Stability against breakup of an exciton on a neutral double donor with hole mass 1 and electron mass 12

Five point charges move in continuous three-dimensional space, with H = Σ pᵢ²/2mᵢ + Σᵢ<ⱼ qᵢqⱼ/rᵢⱼ and ħ = 1. Particles 1 to 5 have charges +2, −1, −1, −1, +1 and masses ∞, 12, 12, 12, 1. E is the bottom of the spectrum. No exclusion principle is imposed, as if identical particles were bosons or all had different internal states. Labels such as 12 name groups of particles. Is there a bound state, and by how much?

All bounds are rounded outwards (lower ones down, upper ones up), with T rounded up. Percentages come from the printed numbers and, except the first trial function's, are rounded down.

By the HVZ theorem the continuum starts at the lowest breakup into two fragments. A trial energy proves binding only against lower bounds on those. A fragment with no attraction counts as 0, and a pair with attraction −g/r and ν = 1/mᵢ + 1/mⱼ has −g²/(2ν). Triples are bounded below by a verified local energy (Barta) or by their pairs, and quadruples by a splitting into triples. Upper bounds come from Gaussians or from their own breakups. Rounded outwards:
12, 13, 14: g = 2, ν = 1/12, energy −24
25, 35, 45: g = 1, ν = 13/12, energy [−0.462, −0.461]
123, 124, 134: [−34.926, −34.844], at least 45% below its pair 12
125, 135, 145: [−24.049, −24.000], not shown to be below its pair 12
235, 245, 345: [−0.514, −0.512], at least 10% below its pair 25
1234: [−38.155, −36.613]
1235, 1245, 1345: [−35.647, −34.844]
2345: [−0.809, −0.512]

The breakups, up to symmetry, are:
fragments | their charges | energy
1234 + 5 | −1, +1 | [−38.155, −36.613]
123 + 45 | 0, 0 | [−35.388, −35.305]
1235 + 4 | +1, −1 | [−35.647, −34.844]
235 + 14 | −1, +1 | [−24.514, −24.512]
125 + 34 | +2, −2 | [−24.049, −24.000]
2345 + 1 | −2, +2 | [−0.809, −0.512]
234 + 15 | −3, +3 | 0
The lowest is 1234 + 5. If the lowest breakup has oppositely charged fragments, their 1/r tail binds them. So it's enough to get below the breakups whose fragments aren't oppositely charged, which lie at or above −35.388 (123 + 45). The fragments 1234 + 5 already do, so the system is bound whatever a trial function gives.

A first trial function is exp(−Σ aᵢⱼrᵢⱼ²), with a₁₂ = a₁₃ = a₁₄ = 68, a₂₅ = a₃₅ = a₄₅ = 0.085 and the rest zero. Its kinetic energy is (3/2)Σaν ≈ (3/2)(3 × 68 × 1/12 + 3 × 0.085 × 13/12) ≈ 25.9. Each ⟨1/r⟩ is √(8/(πΩ)), where Ω is the pair's resistance in a network of conductances aᵢⱼ: Ω₁₂ = Ω₁₃ = Ω₁₄ = 0.01469, Ω₁₅ = 3.926, Ω₂₃ = Ω₂₄ = Ω₃₄ = 0.02938, Ω₂₅ = Ω₃₅ = Ω₄₅ = 3.931. The potential energy is −6 × 13.17 + 2 × 0.8054 + 3 × 9.310 − 3 × 0.8049 ≈ −51.9. The total, about −26.0, is 32% short of −38.155.

Sums of such Gaussians, symmetrized and with every aᵢⱼ locally optimized as a random search adds terms, under a growing cap on their widths, give in ball arithmetic the upper bounds U. Margins are relative, and rounded down.
Gaussians | U | margin below −38.155 | below −36.613 (no proof) | seconds
1 | −32.8 | −14.1% | −10.5% | 0.03
4 | −36.5 | −4.34% | −0.309% | 0.2
12 | −36.9 | −3.29% | 0.783% | 0.8
35 | −37.078 | −2.83% | 1.27% | 2.5
100 | −37.097 | −2.78% | 1.32% | 8.6
300 | −37.099 | −2.77% | 1.32% | 48

The system is bound, as argued above. But U doesn't get below −38.155, so no least binding energy is proved. A separate splitting of H into triples gives E ≥ −40.23, so the binding energy is at most 3.62.

In the last trial state (⟨1/r⟩ is rounded so as to raise the energy, and ⟨r⟩ is uncertified):
pairs | qᵢqⱼ | ⟨1/r⟩ | ⟨r⟩ | ⟨r⟩ of the pair alone
12, 13, 14 | −2 | 16.459 | 0.107 | 0.0625
15 | +2 | 0.95400 | 1.55 | –
23, 24, 34 | +1 | 8.5043 | 0.168 | –
25, 35, 45 | −1 | 0.95299 | 1.55 | 1.63
Its potential energy is thus V ≤ −74.192, and its kinetic energy is found to be T ≤ 146.55/m₂ + 146.55/m₃ + 146.55/m₄ + 0.46226/m₅. For other masses the same state, best dilated, gives E ≤ −V²/(4T). That proves binding if it's below each breakup whose fragments don't have opposite charges, since a 1/r tail binds any that do. For a fragment of three or more, lighter particles keep the lower bound, and ones f times as heavy at worst multiply it by f. For example:
change | T | E ≤ | those breakups ≥ | verdict
m₂ × 0.5 | 49.313 | −27.90 | −35.39 (123 + 45) | undecided
m₂ × 0.9 | 38.457 | −35.78 | −35.39 (123 + 45) | bound
m₂ × 1.1 | 35.990 | −38.23 | −38.89 (123 + 45) | undecided
m₂ × 2 | 30.994 | −44.39 | −70.32 (123 + 45) | undecided
m₅ × 0.5 | 37.563 | −36.63 | −35.17 (123 + 45) | bound
m₅ × 0.9 | 37.152 | −37.04 | −35.35 (123 + 45) | bound
m₅ × 1.1 | 37.058 | −37.13 | −35.43 (123 + 45) | bound
m₅ × 2 | 36.869 | −37.32 | −35.79 (123 + 45) | bound